Bounds on the spread of a 6a′ hole in HOP

HOP lies in the yz plane, with z pointing from O to P and H on the +y side. It has O–H = 0.97 Å, O–P = 1.64 Å and ∠HOP = 112°. Ĥ is the Coulomb Hamiltonian of 12 electrons (12 more are frozen) in 9 orbitals: 6a′² 7a′² 8a′² 2a″² 9a′² 10a′² of Hartree–Fock (RHF) in cc-pVDZ, and the 3 virtual combinations closest to the STO-3G space. Its rounded integrals define a finite-basis problem, not the continuum one. Energies are in eV, with totals counted from E(RHF) = −416.108 Eh. The Fock levels are 6a′ −37.67 (76% on O), 7a′ −21.82 (46% on O), 8a′ −17.80 (69% on O), 2a″ −15.00 (90% on O), 9a′ −14.20 (60% on P), 10a′ −7.76 (94% on P), 3a″ 2.90 (90% on P), 11a′ 10.35 (64% on P) and 12a′ 15.17 (55% on H). Percentages are uncertified weights of orbitals on atoms and, below, of vectors in excitations i → a of the RHF determinant (only the largest are listed).

ψ is the lowest of 1316 ¹A′ states (in Cs). An electron is suddenly removed from 6a′. Bound the probability F(t) that the ion is left less than t above ψ, from k Lanczos steps on the normalized hole state. Their diagonal and off-diagonal elements a_k and b_k are fixed by its first 2k energy moments (ψ comes from an untimed, verified diagonalization). Bounds are rounded outwards. Widths are taken from the printed bounds; other table entries, intermediate steps and diagnostics use unrounded values.

The 6a′ spin orbital has occupation 0.9963, and its hole spreads over 3080 ²A′ states with mean a₁ = 38.506, against Koopmans' 37.67. The variance, b₁² = 8.433², is 22% 6a′ 9a′ → 11a′, 19% 6a′ 2a″ → 3a″ and 15% 6a′ 7a′ → 12a′. By Cantelli, F(31) ≤ 8.433²/(8.433² + 7.506²) < 0.559 and F(55) ≥ 16.494²/(8.433² + 16.494²) ≈ 0.792.

With a₂ = 63.493 and b₂ = 17.752, the orthonormal polynomials at t = 43 are p₁ = 4.494/8.433 = 0.5329 and p₂ = (−20.493×0.5329 − 8.433)/17.752 = −1.0902. So a line at 43 can hold at most 1/(1 + 0.5329² + 1.0902²) ≈ 0.405. It does so when the Lanczos matrix is extended to 3×3 with the diagonal element 43 − 17.752×0.5329/(−1.0902) ≈ 51.7, which gives the rounded weights 0.5648 at 33.2, 0.4044 at 43 and 0.0308 at 77.5. By the Chebyshev–Markov–Stieltjes inequalities, its weight below t, without and with that line, encloses the true one: F(43) is in [0.564, 0.970]. No gap is needed.

The chain goes on with (a, b) = (70.9, 29.7), (78.9, 36.5), …, and 32 steps take 290 ms. The table bounds F(t), and its last row the most that any cell of a fine partition of the energy axis can hold:
t | k = 1 | k = 2 | k = 4 | k = 8 | k = 16 | k = 32
31 | [0, 0.559] | [0, 0.321] | [0, 0.232] | [0, 0.168] | [0.003, 0.129] | [0.011, 0.091]
35 | [0, 0.853] | [0, 0.827] | [0.001, 0.808] | [0.008, 0.763] | [0.029, 0.678] | [0.062, 0.547]
37 | [0, 0.970] | [0.016, 0.947] | [0.105, 0.909] | [0.167, 0.888] | [0.239, 0.868] | [0.404, 0.823]
39 | [0.003, 1] | [0.197, 0.960] | [0.330, 0.935] | [0.443, 0.913] | [0.574, 0.890] | [0.680, 0.865]
41 | [0.080, 1] | [0.412, 0.966] | [0.507, 0.948] | [0.617, 0.926] | [0.723, 0.901] | [0.781, 0.886]
43 | [0.220, 1] | [0.564, 0.970] | [0.623, 0.957] | [0.716, 0.934] | [0.790, 0.911] | [0.835, 0.895]
47 | [0.503, 1] | [0.727, 0.978] | [0.757, 0.968] | [0.815, 0.948] | [0.849, 0.930] | [0.876, 0.907]
55 | [0.792, 1] | [0.845, 0.993] | [0.872, 0.984] | [0.890, 0.975] | [0.904, 0.966] | [0.921, 0.959]
any one line | ≤ 1 | ≤ 0.94 | ≤ 0.86 | ≤ 0.81 | ≤ 0.75 | ≤ 0.65

Diagonalization (uncertified) finds the main lines 0.15 at 35.30 (14% 6a′ hole), 0.13 at 35.60 (13% 6a′ hole), 0.091 at 35.70 (16% 7a′ 8a′ 10a′ → 3a″²) and 0.030 at 35.84 (26% 7a′ 9a′ → 11a′). The widest interval left, at t = 35, is 0.30 eV from the line at 35.30. No line has half the weight, but 32 steps do not prove it.

For each hole, the same bounds on F at a window's two ends bound the weight in it:
hole | occupation | a₁ | b₁ | k | heaviest Ritz line | window | weight in it
6a′ | 0.996 | 38.51 | 8.43 | 32 | 0.456 at 34.91 | 33 to 37 | [0.227, 0.789]
7a′ | 0.990 | 22.58 | 6.23 | 32 | 0.483 at 19.69 | 18 to 22 | [0.469, 0.850]
8a′ | 0.993 | 18.53 | 7.38 | 32 | 0.762 at 16.33 | 14 to 18 | [0.773, 0.836]
2a″ | 0.987 | 15.75 | 7.66 | 32 | 0.868 at 13.48 | 11 to 15 | [0.896, 0.902]
9a′ | 0.985 | 14.77 | 6.04 | 32 | 0.620 at 13.19 | 11 to 15 | [0.871, 0.922]
10a′ | 0.994 | 7.64 | 3.13 | 32 | 0.972 at 7.19 | 5 to 9 | [0.971, 0.972]